The best shape of cluster for the attractive Hubbard model on the checkerboard lattice at n = 1/2

Spin-½ electrons move on an infinite two-dimensional lattice with sites A and B in each cell. Each cell's bonds, with the far end's cell offset in brackets, are of two types:
  α (sides): A–B, A–B(1,0), B–A(0,1), A–B(1,−1), with t = 1
  β (diagonals): A–A(1,0), B–B(0,1), with t = 0.5
Each site has six bonds.

  H = −Σ_bonds t T_ij + Σ_sites U d_i,

with T_ij = Σ_σ (c†_iσ c_jσ + h.c.), n_i = n_i↑ + n_i↓ and d_i = n_i↑ n_i↓. Here U = −4. There are n = 1/2 electrons per site, or 1 per cell, and e is the ground-state energy per site.

Which of these clusters of four sites gives the highest lower bound on e? Sites are named by position, so B10 is site B of cell (1,0).
  (a) A00 B00 B01 B02
  (b) A00 B00 B01 A10
  (c) A00 B00 B01 A02
  (d) A00 B00 A01 A10
  (e) A02 B10 B11 B12
  (f) A02 B10 B11 A12
  (g) A00 B00 A01 B01
  (h) A01 B01 B10 B11
  (i) A01 B10 A11 B11

Bounds are rounded outwards (lower ones down, upper ones up). Gaps come from the printed numbers.

Averaging a ground state over the lattice's symmetries keeps its energy and gives equivalent terms equal means. All sites are equivalent. So if a cluster operator h has the same total coefficient, for each type of term, as one cell of H − μ Σ n_i, then 2e − μ = ⟨h⟩, which is at least the lowest level λ of h over all sectors of particle number and Sᶻ. Each bound has its own best μ, and a cluster's means refer to a mixture of the lowest states of h with the right density. A cell has four α bonds and two β bonds, so with the sites numbered as listed, equal weights are:
cluster | bonds | shape | weight of a bond (α, β) | of a site
(a) | α 12, β 23 34 | path | 4, 1 | 1/2
(b) | α 12, β 14 23 | path | 4, 1 | 1/2
(c) | α 12 34, β 23 | path | 2, 2 | 1/2
(d) | α 12 23, β 14 | path | 2, 2 | 1/2
(e) | α 13 14, β 23 34 | triangle, one dangling site | 2, 1 | 1/2
(f) | α 13 34, β 14 23 | triangle, one dangling site | 2, 1 | 1/2
(g) | α 12 23 34, β 24 | triangle, one dangling site | 4/3, 2 | 1/2
(h) | α 12 13 14, β 34 | triangle, one dangling site | 4/3, 2 | 1/2
(i) | α 12 14 23 34, β 13 24 | complete graph | 1, 1 | 1/2

Upper bounds come from trial states. Uncorrelated sites, filled at random so as to minimize just the on-site terms, have energy −1. A BCS state (on-site pair amplitudes up to 0.22) gives e ≤ −1.8233. Separate strips holding 7/9 of the bonds, in matrix-product states of bond dimension 50, give e ≤ −1.7340. A gap is the distance from a lower bound to −1.8233, relative to the energy −1 + 1.8233 = 0.8233 gained over the uncorrelated sites.

Each bound is at its best μ. N lists the particle numbers in one optimal mixture, with uncertified probabilities.
cluster | equal weights | optimized weights | gap | N | seconds
(a) | −4.5561 | −2.8761 | 128% | 1 (0.056), 2 (0.887), 3 (0.057) | 0.1
(b) | −4.5801 | −2.8517 | 125% | 2 | <0.1
(c) | −2.9233 | −2.8517 | 125% | 2 | <0.1
(d) | −3.3300 | −2.8223 | 121% | 2 | 0.1
(e) | −3.5153 | −2.8180 | 121% | 2 (0.99), others (0.01) | 0.1
(f) | −3.5300 | −2.8160 | 121% | 2 | <0.1
(g) | −3.0431 | −2.8160 | 121% | 2 | 0.1
(h) | −3.0823 | −2.8147 | 120% | 2 | <0.1
(i) | −2.8160 | −2.8160 | 121% | 2 | <0.1

Cluster (h) is best after optimization, while with equal weights (i) is best. More bonds do not settle it: (i) has 6, against 4 in (h). Reweighting helps (b) most, by 1.7284.

The weights of (a), at μ = −5.68, round to
  h = −4 T_12 − 0.8 T_23 − 0.2 T_34 − 2.32 d_1 − 5.11 d_2 − 0.79 d_3 + 0.22 d_4 + 4.33 n_1 + 6.14 n_2 + 0.91 n_3 − 0.02 n_4.
With 0, 1, 2, … electrons the lowest levels are about 0.00, −0.074, −0.072, −0.072, 0.09, 1.04, 1.50, 9.12, 14.72. The proved minimum gives e ≥ [−0.0744 − 5.68]/2 = −2.8772. A separate certificate, not shown, has less rounded coefficients, and its own minimum over all particle numbers gives −2.8761.

The weights of (f), at μ = −5.23, round to
  h = −4(T_13 + T_34)/2 − 0.2 T_14 − 0.8 T_23 − 3.12(d_1 + d_4)/2 + 0.08 d_2 − 4.96 d_3 + 4.37(n_1 + n_4)/2 + 0.32 n_2 + 5.77 n_3.
The levels are about 0.00, −0.03, −0.402, 0.08, 0.57, 2.45, 3.47, 9.36, 12.92. The proved minimum gives e ≥ [−0.4019 − 5.23]/2 ≥ −2.8160.

For (h), at μ = −4.77, h is the sum over rows of the coefficient times the average of the operators.
operators | equal share | mean at equal shares (uncertified) | optimized coefficient, rounded
T_ij on α bonds, total −4:
  T_12 | 1/3 | 0.74 | −0.67
  T_13, T_14 | 2/3 | 1.27 | −3.33
d_i, total −8:
  d_1 | 1/4 | 0.24 | −3.96
  d_2 | 1/4 | 0.01 | 0.39
  d_3, d_4 | 1/2 | 0.09 | −4.43
n_i, total 9.54:
  n_1 | 1/4 | 0.90 | 4.45
  n_2 | 1/4 | 0.16 | −0.14
  n_3, n_4 | 1/2 | 0.47 | 5.23
The terms that leave no choice add −T_34.
The levels are about 0.00, −0.36, −0.859, −0.819, −0.54, 2.30, 3.94, 8.59, 11.08. The proved minimum gives e ≥ [−0.8595 − 4.77]/2 ≥ −2.8148. A separate certificate with less rounded coefficients gives −2.8147. Equal weights let ⟨n_1⟩ exceed ⟨n_2⟩ by 0.74, and the optimum brings both to about 0.50.

The gap 0.9914 of (h) splits among the terms of H by the difference of their uncertified means:
term | coefficient per site | mean in the bound | in the best trial state | part of the gap
T_ij on α bonds | −2 | 0.971 | 0.581 | 0.780
T_ij on β bonds | −0.5 | 0.971 | 0.453 | 0.259
d_i | −4 | 0.097 | 0.109 | −0.048

Two shapes can share H, each adding its own λ. Pairing (h) with (a), (b), (c), (d), (e), (f), (g) or (i) gains nothing at this precision.

Result: −2.8147 ≤ e ≤ −1.8233, a gap of 120%. The lower bound comes from the separate certificate for cluster (h).

With U tripled, the optimized bounds become (a) −4.1496, (b) −4.1108, (c) −4.1108, (d) −3.9787, (e) −3.9696, (f) −3.9326, (g) −3.9326, (h) −3.9275 and (i) −3.9326, so the lead is unchanged.